Zero-point isotope shift between ¹⁴N³²S⁺ and ¹⁴N³⁴S⁺

The ¹Σ⁺ state of ¹⁴N³²S⁺, not rotating, is modelled in cm⁻¹ on the whole line by

H = −8.37859 d²/dx² + V, V = 59500y² + 2000y³ + 1000y⁴ − 1000y⁵, y = 1 − e⁻ˣ < 1.

Here x = 2.2(r − 1.446) for a bond length r in Å, and the reduced mass 9.73803 u gives the kinetic coefficient K = 8.37859. V was fitted to CCSD(T)/def2-TZVPP energies from 1.26 to 1.69 Å (rms error 10 cm⁻¹ about its unrounded minimum) and made to keep a single well outside that range; the rounded numbers define H.

For ¹⁴N³⁴S⁺ (reduced mass 9.91547 u) V is the same and K = 8.22865. With E(K) the lowest eigenvalue, bound Δ = E(8.37859) − E(8.22865), and the rms spread of r in ¹⁴N³²S⁺. All claims are about this model, not about experiment.

Bounds, including derived ones and any figure marked "at least", are rounded outwards (lower ones down, upper ones up). Percentages of Δ come from the printed bounds, and ⟨V⟩ is the printed upper bound less the kinetic energy.

Sturm's theorem gives V ≥ 58907(y + 0.00018)² − 0.19, a Morse curve, so at each K used below

E(K) ≥ 1.00018√(58907K) − K/4 − 0.19.

This is 700.37 for ¹⁴N³²S⁺ and 694.10 for ¹⁴N³⁴S⁺. The state exp(−px − be⁻ˣ) has kinetic energy Kp/2. For ¹⁴N³²S⁺, p = 83.82 and b = 84.3 give 351.14671 and ⟨V⟩ ≈ 352.99414, so E ≤ 704.14085, with energy variance 4.884. For ¹⁴N³⁴S⁺, p = 84.52 and b = 85 give 347.74275 and ⟨V⟩ ≈ 350.08641, so E ≤ 697.82916, with energy variance 4.815. From V ≥ 59000(y + 0.0006)² − 3, the next levels are at least 2088 and 2070. Temple's inequality subtracts 4.884/1383.9 and 4.815/1372.2, leaving the lower bounds 704.13731 and 697.82564.

Subtracting gives 2.5 ≤ Δ ≤ 10.1 with the Morse bound. But H is linear in K, so E(K) is concave, and the slope Δ/0.14994 lies between those of chords reaching a distance h further out on either side, to fictitious masses. Errors in E are then multiplied by 0.14994/h, while curvature costs more as h grows. With h = 1, the Morse formula gives E(9.37859) ≥ 740.87 and E(7.22865) ≥ 650.66, so

(740.87 − 704.14085)/1 ≤ Δ/0.14994 ≤ (697.82916 − 650.66)/1, or 5.5 ≤ Δ ≤ 7.1.

The table repeats this with three grades of bound on E, each also calculated at the fictitious masses. The last multiplies the trial state by a sextic in y (6 ms per mass), which gives [704.139589, 704.139590] and [697.827773, 697.827774] for the two real ones.

Δ from | Morse | Temple | Temple, 7 functions
subtraction | [2.5, 10.1] | [6.3081, 6.3153] | [6.311815, 6.311817]
h = 4 | [5.4, 7.5] | [5.6, 7.4] | [5.6, 7.4]
h = 1 | [5.5, 7.1] | [6.10, 6.55] | [6.10, 6.55]
h = 0.3 | [4.3, 8.3] | [6.22, 6.41] | [6.22, 6.40]
h = 0.08 | [−1, 14] | [6.26, 6.37] | [6.268, 6.357]
h = 0.02 | [−22, 35] | [6.25, 6.38] | [6.279, 6.345]

With the Morse bound, chords at h = 1 narrow the width from 120% of Δ to 25%. With Temple's, subtraction (0.11% of Δ) beats the best chords (1.7%, at h = 0.08). With 7 functions, subtraction (3.2×10⁻⁵% of Δ) beats the best chords (1.0%, at h = 0.02). The table's best ends give 6.311815 ≤ Δ ≤ 6.311817 cm⁻¹. The harmonic rule √59500·(√8.37859 − √8.22865) = 6.34624 is too high by at least 0.034; less the Morse term 0.14994/4 it is 6.30876, too low by at least 0.0030.

The slope dE/dK is ⟨−d²/dx²⟩. Chords to K = 8.37859 ± 0.008, with 11 functions, put it between 41.8953 and 41.9155, so Heisenberg's inequality gives Var x ≥ 1/(4·41.9155). In the other direction, the sum rule Σₙ(Eₙ − E₀)|x₀ₙ|² = 8.37859 gives Var x ≤ 8.37859/(E₁ − E₀). From V ≥ 59000(y + 0.0008)² − 4, E₂ ≥ 3461, and Lehmann's method with 10 functions proves E₁ − E₀ ≥ 1396.58. Dividing by the scale 2.2 Å⁻¹, the rms spread of r in ¹⁴N³²S⁺ lies in [3.510, 3.521] pm. A grid solution has 3.516 pm, with 0.56% of the sum rule beyond n = 1 (both uncertified). The harmonic value 3.50127 pm is too low by at least 0.0087 pm.

Gaps and ratios use the printed bounds unless stated. Intermediate decimals and uncertified values are each rounded from full precision.